Local energies for atoms coupled to cavities on a graph of five sites and five bonds

The bonds ⟨ij⟩ are 1–2, 2–3, 2–4, 3–4, 4–5. N bosonic excitations hop by −Σ t(bᵢ†bⱼ + bⱼ†bᵢ). On sites 1 and 5 a two-level atom holds at most one, at energy δ, and elsewhere a cavity holds any number, at energy 0. Enclose the lowest eigenvalue E₀ for
  (a) N = 2; t = 1 on 2–4 and 3 elsewhere; δ = 4
  (b) N = 2; t = 1; δ = 4
  (c) N = 2; t = 2; δ = −1

Bounds are rounded outwards (lower ones down, upper ones up). Percentages come from the rounded numbers as printed.

(a) Use the symmetric wavefunction ψ of the N positions, labelled by the sites' occupations. A hop from a site with n bosons then carries a factor n. No off-diagonal element is positive, so by Perron–Frobenius some ground state is nonnegative and has every symmetry. Up to the site permutation (1 5)(2 4), the amplitudes (with their weights) are ψ₁ on 11000 (4), ψ₂ on 10100 (4), ψ₃ on 10010 (4), ψ₄ on 10001 (2), ψ₅ on 02000 (2), ψ₆ on 01100 (4), ψ₇ on 01010 (2), ψ₈ on 00200 (1). The weight w counts the configurations that share an amplitude, times N!/Π nᵢ!. H is symmetric for the squared norm Σ wψ², and ⟨H⟩ = Σ wψ(Hψ)/Σ wψ². On the amplitudes, H acts as
  (Hψ)₁ = 4ψ₁ − 3ψ₂ − ψ₃ − 3ψ₅
  (Hψ)₂ = −3ψ₁ + 4ψ₂ − 3ψ₃ − 3ψ₆
  (Hψ)₃ = −ψ₁ − 3ψ₂ + 4ψ₃ − 3ψ₄ − 3ψ₇
  (Hψ)₄ = −6ψ₃ + 8ψ₄
  (Hψ)₅ = −6ψ₁ − 6ψ₆ − 2ψ₇
  (Hψ)₆ = −3ψ₂ − 3ψ₅ − ψ₆ − 3ψ₇ − 3ψ₈
  (Hψ)₇ = −6ψ₃ − 2ψ₅ − 6ψ₆
  (Hψ)₈ = −12ψ₆
The row sums are −3, −5, −6, 2, −14, −13, −14, −12, so E₀ ≥ −14 (Gershgorin).

For any positive ψ, the lowest level is a weighted average of the entry-by-entry ratios Hψ/ψ, as the overlap of ψ with that nonnegative ground state shows. So the least ratio is a lower bound (Barta), while ⟨H⟩ is an upper bound. ψ = (2, 2, 2, 1, 5, 5, 5, 6) gives Hψ = (−15, −19, −18, −4, −52, −59, −52, −60), with ratios −7.5, −9.5, −9, −4, −10.4, −11.8, −10.4, −10. The least gives E₀ ≥ −59/5 = −11.8, and ⟨H⟩ = (−120 − 152 − 144 − 8 − 520 − 1180 − 520 − 360)/(16 + 16 + 16 + 2 + 50 + 100 + 50 + 36) = −1502/143 ≤ −10.5034.

ψ = (5, 6, 5, 2, 15, 17, 15, 19) gives Hψ = (−48, −57, −54, −14, −162, −182, −162, −204), with ratios of about −9.6, −9.5, −10.8, −7, −10.8, −10.71, −10.8, −10.74. The least gives E₀ ≥ −54/5 = −10.8, and ⟨H⟩ = (−960 − 1368 − 1080 − 56 − 4860 − 12376 − 4860 − 3876)/(100 + 144 + 100 + 8 + 450 + 1156 + 450 + 361) = −9812/923 ≤ −10.6305.

Hence −10.8 ≤ E₀ ≤ −10.6305, a gap of 1.6% of the trial energy's depth below the best unsymmetrized configuration (at 0). Numerically (uncertified) E₀ ≈ −10.6427, so the lower bound has 93% of the slack.

(b) Now
  (Hψ)₁ = 4ψ₁ − ψ₂ − ψ₃ − ψ₅
  (Hψ)₂ = −ψ₁ + 4ψ₂ − ψ₃ − ψ₆
  (Hψ)₃ = −ψ₁ − ψ₂ + 4ψ₃ − ψ₄ − ψ₇
  (Hψ)₄ = −2ψ₃ + 8ψ₄
  (Hψ)₅ = −2ψ₁ − 2ψ₆ − 2ψ₇
  (Hψ)₆ = −ψ₂ − ψ₅ − ψ₆ − ψ₇ − ψ₈
  (Hψ)₇ = −2ψ₃ − 2ψ₅ − 2ψ₆
  (Hψ)₈ = −4ψ₆
The row sums are 1, 1, 0, 6, −6, −5, −6, −4, so E₀ ≥ −6.

ψ = (1, 1, 1, 1, 5, 5, 5, 5) gives Hψ = (−3, −3, −4, 6, −22, −21, −22, −20), with ratios −3, −3, −4, 6, −4.4, −4.2, −4.4, −4. The least gives E₀ ≥ −22/5 = −4.4, and ⟨H⟩ = (−12 − 12 − 16 + 12 − 220 − 420 − 220 − 100)/(4 + 4 + 4 + 2 + 50 + 100 + 50 + 25) = −988/239 ≤ −4.1338.

ψ = (3, 3, 3, 1, 17, 16, 17, 15) gives Hψ = (−11, −10, −12, 2, −72, −68, −72, −64), with ratios of about −3.67, −3.33, −4, 2, −4.24, −4.25, −4.24, −4.27. The least gives E₀ ≥ −64/15 ≥ −4.2667, and ⟨H⟩ = (−132 − 120 − 144 + 4 − 2448 − 4352 − 2448 − 960)/(36 + 36 + 36 + 2 + 578 + 1024 + 578 + 225) = −2120/503 ≤ −4.2147.

Hence −4.2667 ≤ E₀ ≤ −4.2147, a gap of 1.2% of the trial energy's depth below the best unsymmetrized configuration (at 0). Numerically E₀ ≈ −4.2201, so the lower bound has 90% of the slack.

(c) Now
  (Hψ)₁ = −ψ₁ − 2ψ₂ − 2ψ₃ − 2ψ₅
  (Hψ)₂ = −2ψ₁ − ψ₂ − 2ψ₃ − 2ψ₆
  (Hψ)₃ = −2ψ₁ − 2ψ₂ − ψ₃ − 2ψ₄ − 2ψ₇
  (Hψ)₄ = −4ψ₃ − 2ψ₄
  (Hψ)₅ = −4ψ₁ − 4ψ₆ − 4ψ₇
  (Hψ)₆ = −2ψ₂ − 2ψ₅ − 2ψ₆ − 2ψ₇ − 2ψ₈
  (Hψ)₇ = −4ψ₃ − 4ψ₅ − 4ψ₆
  (Hψ)₈ = −8ψ₆
The row sums are −7, −7, −9, −6, −12, −10, −12, −8, so E₀ ≥ −12.

ψ = (2, 2, 2, 1, 4, 4, 4, 4) gives Hψ = (−18, −18, −20, −10, −40, −36, −40, −32), with ratios −9, −9, −10, −10, −10, −9, −10, −8. The least gives E₀ ≥ −10, and ⟨H⟩ = (−144 − 144 − 160 − 20 − 320 − 576 − 320 − 128)/(16 + 16 + 16 + 2 + 32 + 64 + 32 + 16) = −906/97 ≤ −9.3402.

ψ = (7, 7, 8, 5, 15, 13, 15, 11) gives Hψ = (−67, −63, −76, −42, −140, −122, −144, −104), with ratios of about −9.57, −9, −9.5, −8.4, −9.33, −9.38, −9.6, −9.45. The least gives E₀ ≥ −48/5 = −9.6, and ⟨H⟩ = (−1876 − 1764 − 2432 − 420 − 4200 − 6344 − 4320 − 1144)/(196 + 196 + 256 + 50 + 450 + 676 + 450 + 121) = −4500/479 ≤ −9.3945.

Hence −9.6 ≤ E₀ ≤ −9.3945, a gap of 2.8% of the trial energy's depth below the best unsymmetrized configuration (at −2). Numerically E₀ ≈ −9.3999, so the lower bound has 97% of the slack.